Ground-state bootstrap of two coupled Kerr oscillators and one linear mode with one- and two-photon driving

Bosonic modes a, b and c have, with no cut-off on the number of quanta,
  H = a†²a² + a†a − 0.5(a†² + a²) + b†²b² + b†b − 0.5(b†² + b²) + 2c†c + (c† + c) + (a†b + b†a) + (b†c + c†b) + (a†c + c†a).
Bound its lowest eigenvalue E₀ on both sides.

Bounds, including derived ones, are rounded outwards (lower ones down, upper ones up). Widths and growth factors come from the printed numbers.

Means are taken in a ground state, averaged over (a, b) → (b, a) and complex conjugation, so they are real. The equations of motion are
  [a, H] = 2a†a² − a† + a + b + c
  [b, H] = 2b†b² + a − b† + b + c
  [c, H] = a + b + 2c + 1
Stationarity, ⟨[O, H]⟩ = 0, gives
  O = a: 2⟨a†a²⟩ + ⟨b⟩ + ⟨c⟩ = 0
  O = c: ⟨a⟩ + ⟨b⟩ + 2⟨c⟩ + 1 = 0
  O = a²: 4⟨a†a³⟩ + 4⟨a²⟩ − 2⟨a†a⟩ + 2⟨ab⟩ + 2⟨ac⟩ − 1 = 0
  O = ab: 2⟨a†a²b⟩ + 2⟨b†ab²⟩ + ⟨a²⟩ + 2⟨ab⟩ − 2⟨b†a⟩ + ⟨ac⟩ + ⟨b²⟩ + ⟨bc⟩ = 0
  O = c²: 2⟨ac⟩ + 2⟨bc⟩ + 4⟨c²⟩ + 2⟨c⟩ = 0
No operator lowers the ground energy, so ⟨O†[H, O]⟩ ≥ 0:
  O = a: −2⟨a†²a²⟩ + ⟨a²⟩ − ⟨a†a⟩ − ⟨b†a⟩ − ⟨c†a⟩ ≥ 0
  O = a†: 2⟨a†²a²⟩ − ⟨a²⟩ + 5⟨a†a⟩ + ⟨b†a⟩ + ⟨c†a⟩ + 1 ≥ 0
  O = c: −⟨c†a⟩ − ⟨c†b⟩ − 2⟨c†c⟩ − ⟨c⟩ ≥ 0
  O = c†: ⟨c†a⟩ + ⟨c†b⟩ + 2⟨c†c⟩ + ⟨c⟩ + 2 ≥ 0
  O = a†a: 2⟨a²⟩ − ⟨b†a⟩ − ⟨c†a⟩ ≥ 0
  O = a†b: 2⟨a†²b†a²b⟩ − 2⟨a†b†²ab²⟩ − ⟨a†b†a²⟩ − ⟨b†a²b⟩ + ⟨a†ab²⟩ + 4⟨a†b†ab⟩ − ⟨a†c†ab⟩ + ⟨b†²ab⟩ + ⟨b†c†ab⟩ − 2⟨b†²b²⟩ − ⟨b†a⟩ + ⟨b²⟩ − ⟨c†b⟩ ≥ 0

By themselves, squares O†O with O above weight 2 add nothing, since their leading terms can't cancel. They count in the rows that impose both ⟨O†O⟩ ≥ 0 and ⟨O†[H, O]⟩ ≥ 0. The weights are 1 for a and b and 2 for c. The table has the least and greatest ⟨H⟩ that the constraints allow, for all O up to a weight, from exactly checked semidefinite duals. The width between them is relative to 0.0229, the best upper bound's gain over the best coherent state, whose energy is about −1.4449.

constraints | free moments | lower | upper | width | seconds
squares only | 32 | −1.4709 | none | — | 0.03
both, weight 2 | 42 | −1.4709 | −1.2940 | 7.7 | 0.1
both, weight 3 | 146 | −1.467911 | −1.4624 | 0.24 | 2
both, weight 4 | 363 | −1.467836249 | −1.4678293 | 3.0×10⁻⁴ | 59

A trial state with 18 oscillator states a mode gives E₀ ≤ −1.467836202. With constraints left out at weight 3, each bound's distance from the opposite end of the best interval, [−1.467836249, −1.467836202], grows by the factor in brackets:

restriction | lower | upper
O above weight 2 only annihilates | −1.4708 (×40) | −1.4054 (×11)
O above weight 2 has at most one creation operator | −1.46820 (×4.9) | −1.4392 (×5.3)
no O above weight 2 mixes modes | −1.4690 (×16) | −1.4349 (×6.1)
⟨O†[H, O]⟩ ≥ 0 only to weight 2, stationarity kept | −1.46815 (×4.2) | −1.4392 (×5.3)
⟨O†O⟩ only to weight 2 | −1.4708 (×40) | −1.4384 (×5.4)

With ⟨H⟩ at most the trial state's energy, the constraints bound other means, beside uncertified values.

mean of | certified at weight 3 | an optimum with squares only
a†a | [0.33953, 0.33986] | 0.34
c†c | [1.1205, 1.1225] | 1.10
a†²a² | [0.19273, 0.19320] | 0.20
a† + a | [1.1137, 1.1157] | 1.09
a†² + a² | [0.8719, 0.8730] | 0.89
a†b + b†a | [0.5844, 0.5878] | 0.55
a†b† + ab | [0.4974, 0.5020] | 0.44
a†b†ab | [0.08203, 0.08265] | 0.089

The best coherent state, rounded to a = 0.6, b = 0.6 and c = −1.1, gives E₀ ≤ −1.4408. The ratio ⟨a†²a²⟩/⟨a†a⟩² is in [1.6685, 1.6760], so the quanta are bunched. The variance of i(a† − a) is in [0.8060, 0.8079], below the vacuum's 1. The covariance of a†a and b†b is negative, in [−0.03348, −0.03263].